Levels of a sum of two powers, bounded by its classical partition function

In the continuum in three dimensions, H = −∇² + V(r) (ħ = 1, mass ½), with V(r) = r^(3/2) + 15r. Bound the lowest level E for ℓ = 0, 1, 2, 3, 6, 8 and 10, from integrals of the Boltzmann factor e^(−tV). Errors, in brackets, are relative to the kinetic energy.

Bounds are rounded outwards (lower ones down, upper ones up). Errors come from the printed numbers, unless stated otherwise.

Dividing out r^ℓ makes each of these levels a ground state in D = 3 + 2ℓ dimensions. There the classical partition function is Z = cJ/t^(D/2), with J = ∫r^(D−1) e^(−tV) dr and c = 2^(1−D)/Γ(D/2). Golden–Thompson gives e^(−tE) ≤ Z for every t (Symanzik's bound). One can instead bound the kinetic energy by the density's entropy (log-Sobolev), and then use Gibbs' variational principle. That raises the bound to E ≥ (D ln(e/2) − ln Z)/t, which is exact for an oscillator. For comparison, Hardy's inequality gives E ≥ min[V + 0.25(D − 2)²/r²]. From above, ψ = e^(−tV/2) has the energy ⟨V⟩ + 0.25t²⟨V′²⟩, where V′ = 15 + 1.5√r. Integrals are enclosed in interval arithmetic, and errors are measured from the middle of a validated node count's interval.

For ℓ = 0, D = 3, c = 1/(2√π) and 14.749 < E < 14.750, with a kinetic energy near 5.00.
- Hardy's inequality gives the minimum of V + 0.25/r², at r ≈ 0.32, so E ≥ 7.42 (147%).
- Symanzik, at t = 0.37: J ≈ 0.010019 and ln Z ≈ −4.3774, so E ≥ 11.83 (58%).
- Log-Sobolev, at t = 0.3: J ≈ 0.018496, so tE is at least about 0.9206 + 3.4498, and E ≥ 14.56 (3.8%). Numerically, Gibbs' step causes 82% of the unrounded error.
- The trial state, at t = 0.28: ⟨V⟩ ≈ 10.419 and ⟨V′²⟩ ≈ 261.46, so E ≤ 15.55 (16%).

The log-Sobolev bound in the other sectors:
ℓ | c | t | J | ln Z | lower
1 | 1/(12√π) | 0.35 | 0.004352 | −5.870 | 21.15 (2.4%)
2 | 1/(120√π) | 0.38 | 0.002230 | −8.079 | 26.91 (1.8%)
3 | 1/(1680√π) | 0.41 | 0.001603 | −10.423 | 32.15 (1.5%)
6 | 1/(17297280√π) | 0.48 | 0.003159 | −17.491 | 46.02 (0.91%)
8 | 1/(17643225600√π) | 0.51 | 0.01673 | −21.860 | 54.29 (0.68%)
10 | 1/(28158588057600√π) | 0.54 | 0.137593 | −26.43855 | 62.02 (0.59%)

The other two lower bounds, the trial state's upper bound, and the true level with its uncertified kinetic energy:
ℓ | Hardy | Symanzik | trial state | E between | ⟨T⟩
1 | 15.59 (79%) | 17.17 (57%) | 22.01 (9.4%) | 21.326 and 21.327 | 7.25
2 | 22.06 (54%) | 21.83 (57%) | 27.69 (6.7%) | 27.074 and 27.075 | 9.23
3 | 27.7 (42%) | 26.0 (57%) | 32.88 (5.2%) | 32.309 and 32.310 | 11.0
6 | 42.3 (24%) | 37.3 (56%) | 46.64 (3.0%) | 46.164 and 46.165 | 15.8
8 | 50.8 (19%) | 43.9 (56%) | 54.86 (2.4%) | 54.417 and 54.418 | 18.7
10 | 58.8 (16%) | 50.2 (56%) | 62.56 (1.9%) | 62.146 and 62.147 | 21.4

Hardy beats Symanzik for ℓ = 2, 3, 6, 8 and 10, but never beats log-Sobolev here.